Ground-state energy in 8 dimensions of matter with the exponential repulsion exp(−10r)

Identical classical particles lie in 8 dimensions at mean density 1, with the pair energy v(r) = exp(−10r). Bound e₀, the infimum of the energy per particle e over all periodic configurations, with any cell and any number of particles in it.

Bounds are rounded outwards (lower ones down, upper ones up). Gaps come from the printed bounds.

The potential is a mixture of Gaussians, v = ∫ exp(−τr²) dμ with dμ = 5 exp(−25/τ) dτ/√(πτ³). Each is positive and has a positive transform, so it contributes at least the larger of 0 and [(π/τ)⁴ − 1]/2. So split v at τ = π into the narrow part s and the wide part w, with ŵ(k) = ∫₀^π (π/τ)⁴ exp(−π²k²/τ) dμ. Poisson summation gives
e = b + ½ Σ n s(r) + ½ Σ m ŵ(k),
where n is the mean number of partners at distance r, m ≥ 0 is the Bragg intensity at |k| > 0 (1 for each reciprocal vector of a lattice), and transforms use exp(−2πik·x). Both sums are nonnegative, as in Onsager's argument, so e₀ ≥ b = [ŵ(0) − w(0)]/2 ≈ (0.000112372 − 0.000066234)/2, which rounds down to 0.000023069.

Crystals, with both sums taken over all shells and their tails bounded:
crystal | first two r (n) | ½ Σ n s | first two k (m) | ½ Σ m ŵ | e, at most
E₈ | 1.414 (240), 2 (2160) | 0.000054342 | 1.414 (240), 2 (2160) | 0.000011460 | 0.00008888
D₈ | 1.297 (112), 1.834 (1136) | 0.000096659 | 1.091 (16), 1.542 (368) | 0.000017375 | 0.00013711
A₈ | 1.233 (72), 1.743 (756) | 0.000127332 | 1.082 (18), 1.431 (72) | 0.000019805 | 0.00017021
D₈* | 1.091 (16), 1.542 (368) | 0.000146415 | 1.297 (112), 1.834 (1136) | 0.000016320 | 0.00018581
A₈* | 1.082 (18), 1.431 (72) | 0.00017754 | 1.233 (72), 1.743 (756) | 0.00001884 | 0.00021945
ℤ⁸ | 1 (16), 1.414 (112) | 0.00035838 | 1 (16), 1.414 (112) | 0.00003030 | 0.00041175
Carried to more digits, the first has e ≤ 0.00008887075.

The sums can't both be small. For any radial Schwartz function g, Σ n g(r) − Σ m ĝ(k) = ĝ(0) − g(0), so g ≤ s and ĝ ≥ −ŵ give Cohn and Kumar's bound e₀ ≥ b + [ĝ(0) − g(0)]/2. One shell, the same in r and k, satisfies this identity for every cubic in x = πr² times e⁻ˣ if x² − 9x + 15 = 0 and n = m = eˣ/((1/2)x − 1). The larger root is x = 6.791, so r = 1.4703 and n = 371.5. A cubic can thus gain at most (371.5/2)(2.349×10⁻⁷ + 5.438×10⁻⁸), which rounds up to 5.38×10⁻⁵. With x = πr² and y = πk², the transform takes x, x², x³ times e⁻ˣ to 4 − y, 20 − 10y + y², 120 − 90y + 18y² − y³ times e⁻ʸ. So
g = (6.44×10⁻⁵ + (1.37×10⁻⁵)x + (1.39×10⁻⁵)x² − (1.89×10⁻⁶)x³) e⁻ˣ has
ĝ = (0.0001704 + (1.74×10⁻⁵)y − (2.012×10⁻⁵)y² + (1.89×10⁻⁶)y³) e⁻ʸ.
Interval arithmetic proves both inequalities for this pair, which gains 5.3×10⁻⁵: e₀ ≥ 0.000076.

Optimized polynomials, verified in the same way. Gaps are relative to the upper bound. The shells (uncertified) are the first with a weight over 0.001 in the relaxed optimum, the cheapest n, m ≥ 0 that obey Poisson's formula to that degree. No configuration need have them.
degree | r (n) | k (m) | lower bound | gap | seconds
3 | 1.47 (372) | 1.47 (372) | 0.0000768 | 14% | 0.1
7 | 1.425 (262), 2.075 (3546) | 1.425 (262), 2.075 (3546) | 0.00008657 | 2.6% | 0.2
11 | 1.417 (245), 2.02 (2488) | 1.417 (245), 2.02 (2488) | 0.000088329 | 0.61% | 0.2
19 | 1.414 (240), 2.002 (2187) | 1.414 (240), 2.002 (2187) | 0.0000888301 | 0.046% | 0.4
31 | 1.414 (240), 2 (2161) | 1.414 (240), 2 (2161) | 0.00008886916 | 0.0018% | 0.7
So 0.00008886916 ≤ e₀ ≤ 0.00008887075. Cohn, Kumar, Miller, Radchenko and Viazovska proved the E₈ lattice optimal for every Gaussian, so it is the true ground state here.

On the E₈ crystal, the slack n (s − g)/2 or m (ŵ + ĝ)/2 of the last g is shared as under 0.1% at r = 1.414, under 0.1% at r = 2, 0.2% at r = 2.449, under 0.1% at k = 1.414, 0.1% at k = 2, 0.2% at k = 2.449 and 99.5% farther out.

With the g of degree 31, Σ n (s − g) is at most twice the gap of 1.59×10⁻⁹ in any configuration at least as good as the best crystal here. For r ≤ 1.15, s − g ≥ 4×10⁻⁶, so a particle averages at most 0.00080 partners there, where an ideal gas has 12. For r ≤ 1.25, s − g ≥ 7.1×10⁻⁷, so a particle averages at most 0.0045 partners there, where an ideal gas has 24. For 1.55 ≤ r ≤ 1.75, s − g ≥ 1.5×10⁻⁸, so a particle averages at most 0.22 partners there, where an ideal gas has 222.